Anharmonic zero-point energy of bromodifluorophosphine

In dimensionless normal coordinates q ∈ ℝ⁶, without rotational and Coriolis terms, model bromodifluorophosphine (SMILES FP(F)Br) by H = Σωᵢ(pᵢ² + qᵢ²)/2 + V₃ + V₄ + 0.05Σqᵢ⁶, with pᵢ = −i∂ᵢ. In cm⁻¹, ω₁ = 843 (P–F stretch), ω₂ = 833 (P–F stretch), ω₃ = 440 (mixed), ω₄ = 380 (bend), ω₅ = 230 (bend) and ω₆ = 211 (bend), and

V₃ = −31q₁³ − 108q₁q₂² − 21q₁q₃q₅ + 16q₁q₆² − 25q₂q₃q₆ − 24q₂q₄q₆ + 19q₂q₅q₆ − 8.8q₃³ − 16(q₃²q₄ + q₃q₄q₅) − 11q₃²q₅ − 9.3q₄³ − 9.4q₄q₅² − 5q₅³ − 14q₅q₆²,
V₄ = 1.5q₁⁴ + 12q₁²q₂² − 2.9(q₁²q₃² + q₂²q₃²) − 2q₁²q₄² − 1.6q₁²q₅² − 2.3q₁²q₆² + 1.9(q₂⁴ + q₃²q₅²) − 2.4q₂²q₄² − 2.1q₂²q₅² − 3.7q₂²q₆² + 0.41q₃⁴ + 0.9q₃²q₄² + 0.54q₄⁴ − 0.88q₄²q₆² + 0.18q₅⁴ + 1.6q₅²q₆² + 0.67q₆⁴.

These are the leading terms, rounded, of a fit to B3LYP/def2-TZVPP gradients, and the sextic wall is added by hand. Bound the lowest eigenvalue E. All claims are about this model, not about experiment.

Bounds, including any figure marked "at least", are rounded outwards (lower ones down, upper ones up), and the threshold for t is rounded up. Widths and percentages come from the printed numbers.

The wall is needed. Without it, the potential along q = t(1, 0, 1, 0, 0, 0) is 641.5t² − 39.8t³ − 0.99t⁴, negative beyond t = 12.4, so a wave packet moved out there has arbitrarily low energy.

The harmonic ground state has energy 1468.5, plus ¾(1.5 + 1.9 + 0.41 + 0.54 + 0.18 + 0.67) + ¼(12 − 5.8 − 2 − 1.6 − 2.3 − 2.4 − 2.1 − 3.7 + 0.9 + 1.9 − 0.88 + 1.6) = 2.805 from V₄ and 0.5625 from the wall. So E ≤ 1471.8675. At second order, V₃'s mean slopes lower this by 92.5²/1686 + 13.2²/880 + 26.65²/760 + 20²/460 = 7.077, and its three-quantum states by 2.011 (1.162 from q₁q₂²). The result, 1462.780, is no bound.

For polynomials Wᵢ(q), ‖(∂ᵢ + Wᵢ)ψ‖² ≥ 0 says that pᵢ² ≥ ∂ᵢWᵢ − Wᵢ². So E ≥ L if the potential plus Σωᵢ(∂ᵢWᵢ − Wᵢ²)/2 − L is a sum of squares. A semidefinite program finds W and Gram matrices of sizes 50 and 34, which are then made exact and checked. The slack is the distance from L to the best upper bound, 1462.814, relative to the 9.05 by which the harmonic state lies above that.

terms in Wᵢ | coefficients | L | slack | time
linear | 24 | 939.4 | 5780% | 1.5 s
linear, and qᵢ², qᵢ³ | 34 | 1307.0 | 1720% | 1.1 s
any quadratic (without qᵢ³) | 92 | 1417.6 | 500% | 1.1 s
cubic in qᵢ and one other mode | 132 | 1433.9 | 319% | 1.3 s
any cubic | 268 | 1462.05 | 8.4% | 3.6 s

Ritz's method gives E ≤ 1464.83 with up to 2 quanta (28 states), 1462.822 with up to 4 quanta (210 states) and 1462.814 with up to 6 quanta (924 states). Up to 10 quanta change none of these digits.

The last certificate's largest terms are

W₁ ≈ 0.997q₁ − 0.077 − 0.039q₂² − 0.037q₁²
W₂ ≈ 0.998q₂ − 0.089q₁q₂ − 0.018q₄q₆ − 0.017q₃q₆
W₃ ≈ 0.998q₃ − 0.025q₃q₄ − 0.02q₃² − 0.02q₃q₅
W₄ ≈ 0.999q₄ − 0.045 − 0.024q₄² − 0.017q₂q₆
W₅ ≈ 0.997q₅ − 0.059 − 0.022q₆² − 0.022q₅²
W₆ ≈ 1.001q₆ − 0.042q₅q₆ + 0.027q₁q₆ − 0.015q₂q₄

To first order, −108q₁q₂² calls for 2·(−108)/2509 = −0.086 as the coefficient of q₁q₂ in W₂; the optimum has −0.089. The dual program is a relaxation: it minimizes the energy over moments of q that obey just these inequalities. The next table gives the fall in L when one Wᵢ alone is kept linear, and uncertified moments for linear W / cubic W / the best Ritz state.

mode | loss | ⟨q⟩ | ⟨q²⟩ | ⟨q⁴⟩
1 (843) | 45 | 0.070 / 0.111 / 0.110 | 0.757 / 0.519 / 0.517 | 18.69 / 0.74 / 0.81
2 (833) | 82 | 0 | 0.944 / 0.508 / 0.507 | 35.80 / 0.69 / 0.77
3 (440) | 11 | 0.028 / 0.032 / 0.032 | 0.835 / 0.506 / 0.505 | 26.49 / 0.77 / 0.77
4 (380) | 9.4 | 0.071 / 0.072 / 0.071 | 0.940 / 0.509 / 0.509 | 26.12 / 0.78 / 0.78
5 (230) | 4.7 | 0.094 / 0.089 / 0.088 | 0.863 / 0.513 / 0.512 | 20.07 / 0.78 / 0.79
6 (211) | 0.29 | 0 | 0.880 / 0.502 / 0.501 | 27.63 / 0.75 / 0.75

Of the first row's slack, the second row (one-mode terms) removes 70%, and the fourth (those and pairs of modes) 94%. For this model of bromodifluorophosphine, 1462.05 ≤ E ≤ 1462.814, a width of 0.052% of E. The harmonic value 1468.5 is too high by at least 5.6, and the second-order one is not excluded. With the wall raised from 0.05, the same methods give [1462.9, 1464.0] (width 1.1) at 0.15 and [1465.5, 1468.1] (width 2.6) at 0.5.

Gaps and ratios use the printed bounds unless stated. Intermediate decimals and uncertified values are each rounded from full precision. The final lower bound is the row 'any cubic', and needs its whole certificate, not just the terms printed.